Band minimum with Rashba spin–orbit coupling and a Zeeman term, in a square lattice with plane group p4

A spin-½ particle in the infinite plane has H = p² + 0.3 p₁σy − 0.3 p₂σx + 0.05 σz + V, where p₁ and p₂ are the components of −i∇ along ∇x and across it (on the side of ∇y), and

V = −C₁ + 0.5 C₂
C₁ = cos x cos y
C₂ = cos(2x − y) + cos(x + 2y)

Lengths are in units of a/2π and energies of (2πħ/a)²/2m, for a square of side a. Reciprocal vectors G = (h, j) have integer entries, and |G|² = h² + j². Bound its least energy E₁ over all Bloch vectors.

Bounds are rounded outwards (lower ones down, upper ones up), and squared distances are rounded up. Percentages come from the printed numbers.

Term by term, V ≥ v = −(1×1 + 0.5×2) = −2. First bound E₀, the least energy of p² + V, whose eigenfunction is positive and so fully symmetric.

function | t = p² | mean square
f₁ = 1 | 0 | 1
f₂ = cos x + cos y | 1 | 1
f₃ = cos x cos y | 2 | 1/4
f₄ = cos 2x + cos 2y | 4 | 1
f₅ = cos(2x + y) + cos(x − 2y) | 5 | 1
f₆ = cos(2x − y) + cos(x + 2y) | 5 | 1
f₇ = cos 2x cos 2y | 8 | 1/4
f₈ = cos 3x + cos 3y | 9 | 1
f₉ = cos(3x − 2y) + cos(2x + 3y) | 13 | 1

C₁f₁ = f₃
C₂f₁ = f₆
Vf₁ = −f₃ + 0.5 f₆
C₁f₃ = (1/4) f₁ + (1/4) f₄ + (1/4) f₇
C₂f₃ = (1/4) f₂ + (1/4) f₅ + (1/4) f₈ + (1/4) f₉
Vf₃ = −0.25 f₁ + 0.125 f₂ − 0.25 f₄ + 0.125 f₅ − 0.25 f₇ + 0.125 f₈ + 0.125 f₉

Orthogonal to f₁ and f₃, p² + V ≥ t + v ≥ 1 − 2 = −1. So E = −1.024 is a lower bound if the Schur complement of p² + V − E on f₁ and f₃ is nonnegative. Each other function lowers that by at most the product of its couplings over t + v − E, which leaves [[a, b], [b, c]], with
a = 1.024 − 0.25/4.024 ≥ 0.9618
c = 0.756 − 0.015625/0.024 − 0.0625/3.024 − 0.015625/4.024 − 0.015625/7.024 − 0.015625/8.024 − 0.015625/12.024 ≥ 0.0749
b = −0.25
As a > 0 and ac ≥ b², E₀ ≥ −1.024. From above, f₁ + u f₃ has energy (−0.5 u + 0.5 u²)/(1 + 0.25 u²), and u = 0.47 gives E₀ ≤ −0.118. More functions give −0.18645 ≤ E₀ ≤ −0.18644.

Without V the least energy is min [p² − √(0.09 p² + 0.0025)] = −0.05, so E₁ ≥ −2.0500. Multiplying the minimizing spinor plane wave by that eigenfunction gives E₁ ≤ E₀ − 0.05 ≤ −0.2364. Completing squares, H = (p₁ + 0.15σy)² + (p₂ − 0.15σx)² − 0.045 + 0.05σz + V. A gauge field, even a matrix one, can't bring the kinetic energy below that of the spinor's modulus, so this diamagnetic inequality gives E₁ ≥ E₀ − 0.045 − 0.05 ≥ −0.2815. Or give a share s of p² to the spin terms and the rest to V, and add the two parts' least energies. These rows include the best of s = 0.1, 0.2, …, 0.9:

s | spin part ≥ | lattice part ≥ | E₁ ≥
0.2 | −0.1181 | −0.2452 | −0.3633
0.4 | −0.0674 | −0.3579 | −0.4253

V's symmetries, with the spin turned to match, leave 1/4 of the zone, a triangle with corners Γ = (0, 0), M = (1/2, 1/2) and M′ = (1/2, −1/2). Keep 138 spinor waves, and use H ≥ p² − 0.3 |p| − 2.05 on the rest, with |p| ≥ |G| − max |k|, in a Schur complement at energy 0.5, to get a lower matrix. Cut the domain into cells, and let μ be the lower matrix's least eigenvalue at k, which is at most the lowest band there. For any point c, μ − |k − c|² is concave in k, so its least value at the corners bounds the whole cell. With rounded entries, eight triangles give E₁ ≥ −0.2541:

corners | μ there | c | squared distance to c | least difference
Γ, (1/8, 1/8), (1/4, 0) | −0.2453, −0.2366, −0.2251 | (0.08, 0.01) | 0.0065, 0.0153, 0.0290 | −0.2541
Γ, (1/4, 0), (1/8, −1/8) | −0.2453, −0.2251, −0.2366 | (0.08, −0.01) | 0.0065, 0.0290, 0.0153 | −0.2541
(1/8, −1/8), (1/4, 0), (1/4, −1/4) | −0.2366, −0.2251, −0.1976 | (0.16, −0.09) | 0.0025, 0.0162, 0.0337 | −0.2413
(1/8, 1/8), (1/4, 1/4), (1/4, 0) | −0.2366, −0.1976, −0.2251 | (0.16, 0.09) | 0.0025, 0.0337, 0.0162 | −0.2413
(1/4, −1/4), (1/2, 0), M′ | −0.1976, −0.1591, −0.0989 | (0.36, −0.19) | 0.0157, 0.0557, 0.1157 | −0.2148
(1/4, 0), (1/4, 1/4), (1/2, 0) | −0.2251, −0.1976, −0.1591 | (0.25, 0.07) | 0.0049, 0.0324, 0.0674 | −0.2300
(1/4, 0), (1/2, 0), (1/4, −1/4) | −0.2251, −0.1591, −0.1976 | (0.25, −0.07) | 0.0049, 0.0674, 0.0324 | −0.2300
(1/4, 1/4), M, (1/2, 0) | −0.1976, −0.0989, −0.1591 | (0.36, 0.19) | 0.0157, 0.1157, 0.0557 | −0.2148

Ritz's value at Γ gives E₁ ≤ −0.245233. The slack is the distance to the best upper bound, as a share of E₀ − E₁ ≈ 0.0588. Now bisect the worst cell repeatedly, each half keeping its parent's bound if that is better. Here the corner values and distances aren't rounded.

method | E₁ ≥ | slack | time
diamagnetic | −0.2815 | 62% | –
sharing, s = 0.2 | −0.3633 | 201% | –
one triangle | −0.3703 | 213% | 22 ms
eight triangles | −0.2525 | 12% | 0.2 s
30 triangles | −0.245243 | 0.017% | 0.9 s

So −0.245243 ≤ E₁ ≤ −0.245233. The spin terms gain between 1.17 and 1.18 times what they do without V. At other couplings:

spin–orbit terms times | E₀ − E₁ | without V | a near-best k
0.5 | [0.0520, 0.0521] | 0.0500 | (0, 0)
1 | [0.0587, 0.0589] | 0.0500 | (0, 0)
1.5 | [0.0776, 0.0778] | 0.0630 | (0.19, 0)